Li₃He¹⁰⁺ as a zigzag: a lower bound from the local energy of a combination of Slater functions

An electron moves around these fixed nuclei, with positions (x, y, z) in bohr:
  1: charge 2 at (0.91, 0.313, 0)
  2: charge 3 at (0.46, −0.095, 0)
  3: charge 3 at (−0.14, 0.205, 0)
  4: charge 3 at (−0.59, −0.203, 0)
E is the ground-state energy. In atomic units, without the constant repulsion between the nuclei, H = −∇²/2 + V, where V is the sum over the nuclei of −(charge)/(distance from the nucleus). Write Δ for ∇².
A variational calculation with many Gaussians gives E ≈ −16.58 (computed). The task is to prove a lower bound without a basis set.

Terms that are alike share a coefficient, and are written as sums:
  Σ is over all the nuclei
  Σ_A is over nucleus 1
  Σ_B is over nucleus 2
  Σ_K is over the pair (1, 2), 0.61 apart
  Σ_L is over the pair (3, 4), 0.61 apart
  Σ_M is over the pair (2, 3), 0.67 apart
Inside a sum, a is the electron's distance from the first nucleus and b from the second. So |∇a| = 1 and Δa = 2/a, and c = ∇a·∇b is the cosine of the angle between the directions to the two nuclei. Also r² = x² + y² + z².

For a positive function P, which may have cusps but no kink across a surface, the local energy of φ = P is
  W = Hφ/φ = V − ΔP/(2P).
For any state ψ, integration by parts gives ⟨ψ|H − W|ψ⟩ = ∫|∇ψ − ψ∇φ/φ|²/2 ≥ 0, so E ≥ inf W (Barta's inequality). If P is a linear combination of fixed functions, W ≥ a given bound is one linear constraint on the coefficients for each point, so the best bound comes from linear programs, and needs no integrals. Only a few constraints are active. Adding a multiple of f to P changes W at the rate ((V − W)f − Δf/2)/P. The sum of these rates, weighted by the active constraints' Lagrange multipliers, is the rate at which the best bound starts to change, so it gives the coefficient's sign. The exception is an f that outgrows P far away, as a negative coefficient would then make P negative. Limits are for ε → 0⁺. Where W diverges, the constraint is that its leading coefficient is not negative, and the rates are those of that coefficient. The rates use the printed coefficients. Multipliers and optimized values are only computed. The multipliers add up to 1, apart from those where W diverges, and negligible ones are left out. “Proved” means that P > 0 and W ≥ the bound were verified for all configurations by interval arithmetic on boxes, with 1/r as a coordinate far away, and with each pole bounded through its coefficient. Proved bounds are rounded down, and the gaps and their percentages come from the bounds and E as printed.

Far away, W tends to −k²/2 if P falls off as exp(−kr), so the bound can only approach E if k ≤ √(−2E) ≈ 5.76. Start with equal orbitals on all the nuclei, P = Σ(exp(−5.4a)). At a nucleus, W has a pole with coefficient 5.4/P minus the charge. For one nucleus of each kind:
  nucleus 1: P ≈ 1.041, coefficient 3.187
  nucleus 2: P ≈ 1.068, coefficient 2.056
  nucleus 3: P ≈ 1.068, coefficient 2.056
  nucleus 4: P ≈ 1.041, coefficient 2.187
No pole is negative, and E ≥ −23.6 is proved, which leaves a gap of 7.0 to the computed E. W is lowest at (0.02, −0.15, 0), 0.39 from nucleus 3, which is constraint (1).

Each new term comes from a scan of simple ones, with exponents and constants sized from the variational calculation. Every candidate in turn is added, with all the coefficients roughly optimized, and is set aside if that fails or makes them very large. One of the rest is picked by how close its bound comes to the computed E, with a penalty for a long formula. The other candidates shown are sampled afterwards, favouring those that gain, but leaving out any that beat it or nearly tie. Pairs of the candidates shown are tried too, though some may be skipped. A pair is kept only if it looks clearly better than those tried that include the term picked and have no tiny coefficient. The search also tries dropping a term that it added earlier. These tries are reported only when they are adopted.

Round 1. About 130 candidates are tried for a term βf, including these:
  f = Σ_M((a + b) exp(−2.7a − 2.7b)), Δf = Σ_M((2/a − 5.4(a + b)/a + 2/b − 5.4(a + b)/b − 10.8(1 + c) + 14.58(1 + c)(a + b)) exp(−2.7a − 2.7b)). It outgrows P far away, so β ≥ 0.
  f = Σ_M(exp(−1.08a − 4.32b)), Δf = Σ_M((−2.16/a − 8.64/b + 1.1664(17 + 8c)) exp(−1.08a − 4.32b)).
  f = Σ_M((a² − b²) exp(−10a)), Δf = Σ_M((−60a + 20b²/a + 100a² − 100b² + 40bc) exp(−10a)).
  f = exp(−5.4√(0.2 + r²)), Δf = (29.16r²/(0.2 + r²) + 5.4r²/((0.2 + r²)√(0.2 + r²)) − 16.2/√(0.2 + r²)) exp(−5.4√(0.2 + r²)).
  f = Σ_M(exp(−5.4a)/(0.3 + b)), Δf = Σ_M((−10.8/(a(0.3 + b)) + 29.16/(0.3 + b) − 2/(b(0.3 + b)²) + 10.8c/(0.3 + b)² + 2/(0.3 + b)³) exp(−5.4a)).
  f = Σ_M(ab exp(−2.7a − 2.7b)), Δf = Σ_M((2a/b + 2b/a − 5.4a(2 + c) − 5.4b(2 + c) + 2c + 14.58ab(1 + c)) exp(−2.7a − 2.7b)). It outgrows P far away, so β ≥ 0.
  f = exp(−5.4√(0.5 + r²)), Δf = (29.16r²/(0.5 + r²) + 5.4r²/((0.5 + r²)√(0.5 + r²)) − 16.2/√(0.5 + r²)) exp(−5.4√(0.5 + r²)).
With all the coefficients optimized again:
  f | rate at (1) | best β | bound
  Σ_M((a + b) exp(−2.7a − 2.7b)) | 3.1 | 5.0 | −21.7
  Σ_M(exp(−1.08a − 4.32b)) | 3.3 | 1.1 | −22.3
  Σ_M((a² − b²) exp(−10a)) | 0.47 | 0.70 | −23.4
  exp(−5.4√(0.2 + r²)) | 5.3 | 5.4 | −21.2
  Σ_M(exp(−5.4a)/(0.3 + b)) | 1.9 | 0.14 | −23.5
  Σ_M(ab exp(−2.7a − 2.7b)) | 0.67 | 10 | −21.7
  exp(−5.4√(0.5 + r²)) | 1.0 | 19 | −20.7
Keep exp(−5.4√(0.5 + r²)), so that P = Σ(exp(−5.4a)) + β exp(−5.4√(0.5 + r²)).
With β = 20, E ≥ −20.7 is proved, which leaves a gap of 4.1.
At the optimum, the active constraints are:
  (1) (0.56, 0.18, 0), 0.29 from nucleus 2: multiplier 0.94
  (2) (−0.4, 0.01, 0), 0.29 from nucleus 4: multiplier 0.06

Round 2. About 130 candidates are tried for a term γf, including these:
  f = Σ_K(exp(−7.5a − 7.5b)), Δf = Σ_K((−15/a − 15/b + 112.5(1 + c)) exp(−7.5a − 7.5b)).
  f = x² exp(−5.4√(0.5 + r²))/(0.5 + r²), Δf = (2/(0.5 + r²) − 37.8x²/((0.5 + r²)√(0.5 + r²)) − 14x²/(0.5 + r²)² + 29.16r²x²/(0.5 + r²)² + 27r²x²/((0.5 + r²)²√(0.5 + r²)) + 8r²x²/(0.5 + r²)³) exp(−5.4√(0.5 + r²)).
  f = x² exp(−10√(0.2 + r²)), Δf = (2 + 100r²x²/(0.2 + r²) + 10r²x²/((0.2 + r²)√(0.2 + r²)) − 70x²/√(0.2 + r²)) exp(−10√(0.2 + r²)).
  f = Σ_M((a − b) exp(−5.4a)), Δf = Σ_M((2/a − 10.8(a − b)/a − 2/b + 10.8(c − 1) + 29.16(a − b)) exp(−5.4a)).
With all the coefficients optimized again:
  f | rates at (1), (2) | weighted sum | best γ | bound
  Σ_K(exp(−7.5a − 7.5b)) | 0.33, −0.0000096 | 0.31 | 0.98 | −20.4
  x² exp(−5.4√(0.5 + r²))/(0.5 + r²) | 0.052, 0.068 | 0.053 | 28 | −19.6
  x² exp(−10√(0.2 + r²)) | 0.0025, 0.014 | 0.0032 | 140 | −20.4
  Σ_M((a − b) exp(−5.4a)) | 0.35, −0.047 | 0.33 | no gain (meaning under about 1% of what is left to gain)
Keep x² exp(−5.4√(0.5 + r²))/(0.5 + r²), so that P = Σ(exp(−5.4a)) + β exp(−5.4√(0.5 + r²)) + γx² exp(−5.4√(0.5 + r²))/(0.5 + r²).
With γ = 30 and β = 20, E ≥ −19.8 is proved, which leaves a gap of 3.2.
At the optimum, the active constraints are:
  (1) (0.63, 0.12, 0), 0.27 from nucleus 2: multiplier 0.62
  (2) (0.02, 0.1, 0), 0.19 from nucleus 3: multiplier 0.38

Round 3. About 130 candidates are tried for a term δf, including these:
  f = Σ_M(exp(−1.08a − 4.32b)).
  f = exp(−5.4√(0.2 + r²)).
  f = Σ_B(a² exp(−10a)), Δf = Σ_B((6 − 60a + 100a²) exp(−10a)).
  f = Σ_L(exp(−1.08a − 4.32b)), Δf = Σ_L((−2.16/a − 8.64/b + 1.1664(17 + 8c)) exp(−1.08a − 4.32b)).
  f = Σ_M(exp(−2.7a − 5.4b)), Δf = Σ_M((−5.4/a − 10.8/b + 7.29(5 + 4c)) exp(−2.7a − 5.4b)).
With all the coefficients optimized again:
  f | rates at (1), (2) | weighted sum | best δ | bound
  Σ_M(exp(−1.08a − 4.32b)) | −0.28, 3.1 | 1.0 | 1.5 | −19.00
  exp(−5.4√(0.2 + r²)) | −0.13, 0.75 | 0.20 | 4.5 | −19.16
  Σ_B(a² exp(−10a)) | 0.13, −0.020 | 0.073 | 3.8 | −19.38
  Σ_L(exp(−1.08a − 4.32b)) | −0.040, −0.44 | −0.19 | −0.22 | −19.59
  Σ_M(exp(−2.7a − 5.4b)) | −0.15, 2.3 | 0.78 | 1.5 | −19.04
Keep Σ_M(exp(−1.08a − 4.32b)), so that P = Σ(exp(−5.4a)) + β exp(−5.4√(0.5 + r²)) + γx² exp(−5.4√(0.5 + r²))/(0.5 + r²) + δ Σ_M(exp(−1.08a − 4.32b)).
With δ = 1.4, γ = 80 and β = 24, E ≥ −19.1 is proved, which leaves a gap of 2.5.

So far, P = Σ(exp(−5.4a)) + 24 exp(−5.4√(0.5 + r²)) + 80x² exp(−5.4√(0.5 + r²))/(0.5 + r²) + 1.4 Σ_M(exp(−1.08a − 4.32b))
gives E ≥ −19.1. The gap is 15% of the binding energy, −E.

The search went further, and tried other values of k. Those steps are left out, as each gained little or was not proved, but they did lead to a better bound. The best one proved is E ≥ −18.38, which leaves a gap of 1.8, and comes from
  P = Σ(exp(−5a)) + 5 exp(−5√(0.5 + r²)) + 43x² exp(−5√(0.5 + r²))/(0.5 + r²) + 0.6 Σ_M(exp(−a − 4b)) + 3 exp(−5√(0.2 + r²)) − 0.6 Σ_A(exp(−5a)/(1 + a)).